Weighted Anderson clusters for the spin-(½, 2, 2) Heisenberg distorted diamond chain

Each cell n ∈ ℤ has spins aₙ, bₙ and cₙ of lengths ½, 2 and 2 (ħ = 1), and

H = Σₙ [aₙ·bₙ + cₙ·aₙ₊₁ + 2 bₙ·cₙ + 1.5 (aₙ·cₙ + bₙ·aₙ₊₁)].

Bound the ground-state energy per cell, e, by sharing each coupling among its copies in a finite cluster, equally and then optimally.

Gaps come from the printed, rounded bounds.

If the translates of K add up to H, then e is at least K's lowest level. All bounds are verified and rounded outwards. On the consecutive sites a₁, b₁, c₁, a₂ (written a₁…a₂), equal shares give

K = a₁·b₁ + c₁·a₂ + 2 b₁·c₁ + (3/2) (a₁·c₁ + b₁·a₂).

For total spin 0, with a₁ + b₁ of length 3/2 or 5/2, the matrix is [[−111/10, −√6/5], [−√6/5, −67/5]]. The lowest sectors of K begin at −13.5 for total spin 0 (2 multiplets), −12.261 for 1 (4), −8.938 for 2 (4) and −3.620 for 3 (4). So e ≥ −13.5.

On a₁…b₂, equal shares give

K = (1/2) (a₁·b₁ + a₂·b₂) + c₁·a₂ + 2 b₁·c₁ + (3/2) (a₁·c₁ + b₁·a₂).

The lowest sectors of K begin at −10.035 for total spin 0 (4 multiplets), −13.336 for 1 (12), −14.217 for 2 (17) and −12.289 for 3 (16). So e ≥ −14.217.

The lowest multiplet has ⟨a₁·b₁⟩ = 0.97 and ⟨a₂·b₂⟩ = −0.93. To first order, moving part of a positive coupling to a copy with a higher mean raises the level. Optimizing and rounding gives

K = 1.5 a₁·b₁ − 0.5 a₂·b₂ + c₁·a₂ + 2 b₁·c₁ + 1.5 a₁·c₁ + 1.5 b₁·a₂.

The lowest sectors of K begin at −11.796 for total spin 1, −13.2591 for 2, −12.743 for 3 and −9.254 for 4. So e ≥ −13.260. This cluster's −13.256 in the table below uses the shares before rounding.

Matrix-product states of bond dimension χ give e ≤ −11.136 (χ = 2), −12.471 (χ = 4), −12.883 (χ = 8), −12.935 (χ = 16), −12.939 (χ = 32) and −12.940 (χ = 48). For 7 of the 11 clusters tried, picked by their results, the table has the lower bound with equal shares, that level's total spin, and the bound with optimized shares. A gap is the distance to −12.940 as a fraction of |e| ≈ 12.940.

cluster | spins | states | equal shares | total spin | gap | optimized | gap | time
a₁…a₂ | 4 | 100 | −13.5 | 0 | 4.3% | −13.5 | 4.3% | 0.02 s
a₁…b₂ | 5 | 500 | −14.217 | 2 | 9.9% | −13.256 | 2.4% | 0.04 s
c₁…a₃ | 5 | 500 | −14.217 | 2 | 9.9% | −13.256 | 2.4% | 0.05 s
b₁…c₂ | 5 | 1250 | −13.050 | ½ | 0.85% | −13.050 | 0.85% | 0.02 s
a₁…c₂ | 6 | 2500 | −13.498 | 0 | 4.3% | −13.050 | 0.85% | 0.1 s
a₁…a₃ | 7 | 5000 | −13.117 | ½ | 1.4% | −13.007 | 0.52% | 0.1 s
a₁…b₃ | 8 | 25000 | −13.730 | 3/2 | 6.1% | −13.000 | 0.46% | 1 s

So −13.000 ≤ e ≤ −12.940. The lower bound comes from the row a₁…b₃, whose shares are listed below. The cluster a₁…b₂, which cuts c₀·a₁, b₀·a₁ on the left and b₂·c₂, a₂·c₂, b₂·a₃ on the right, leaves an optimized gap of 0.316, which is 2.9 times the 0.110 of b₁…c₂, which cuts a₁·b₁, a₁·c₁ on the left and c₂·a₃, b₂·a₃ on the right. On a₁…c₂ optimizing gains 0.448. With the rest kept equal, reweighting aₙ·bₙ alone recovers 13% of the unrounded gain; bₙ·cₙ alone, 98%; aₙ·cₙ alone, 76% (separate gains need not add up).

On a₁…b₃, the rounded shares below, listed from left to right, prove e ≥ −13.000. At the optimum, some state of the lowest level gives all copies of a term one mean. The means are uncertified.

term | copies' means at equal shares | new shares | common mean at the optimum | trial state
aₙ·bₙ | 0.97, 0.77, −1.27 | 0.32, 0.79, −0.11 | 0.739 | 0.722
cₙ·aₙ₊₁ | 0.73, 0.69 | 0.55, 0.45 | 0.750 | 0.722
bₙ·cₙ | −5.51, −5.73 | 0.79, 1.21 | −5.656 | −5.657
aₙ·cₙ | −1.45, −1.00 | 0.33, 1.17 | −1.053 | −1.024
bₙ·aₙ₊₁ | −1.12, −0.90 | 0.93, 0.57 | −1.065 | −1.024

With coupling J on aₙ·cₙ and bₙ·aₙ₊₁, the cluster a₁…b₂ has these rounded best shares. The upper bounds use χ ≤ 16.

J | equal-share bound | shares of aₙ·bₙ | e ≥ | e ≤
0.375 | −13.056 | 0.7, 0.3 | −13.002 | −12.871
0.75 | −12.898 | 0.9, 0.1 | −12.399 | −12.318
2.25 | −16.347 | 2, −1 | −15.300 | −14.532
3 | −18.558 | 2.5, −1.5 | −17.393 | −16.202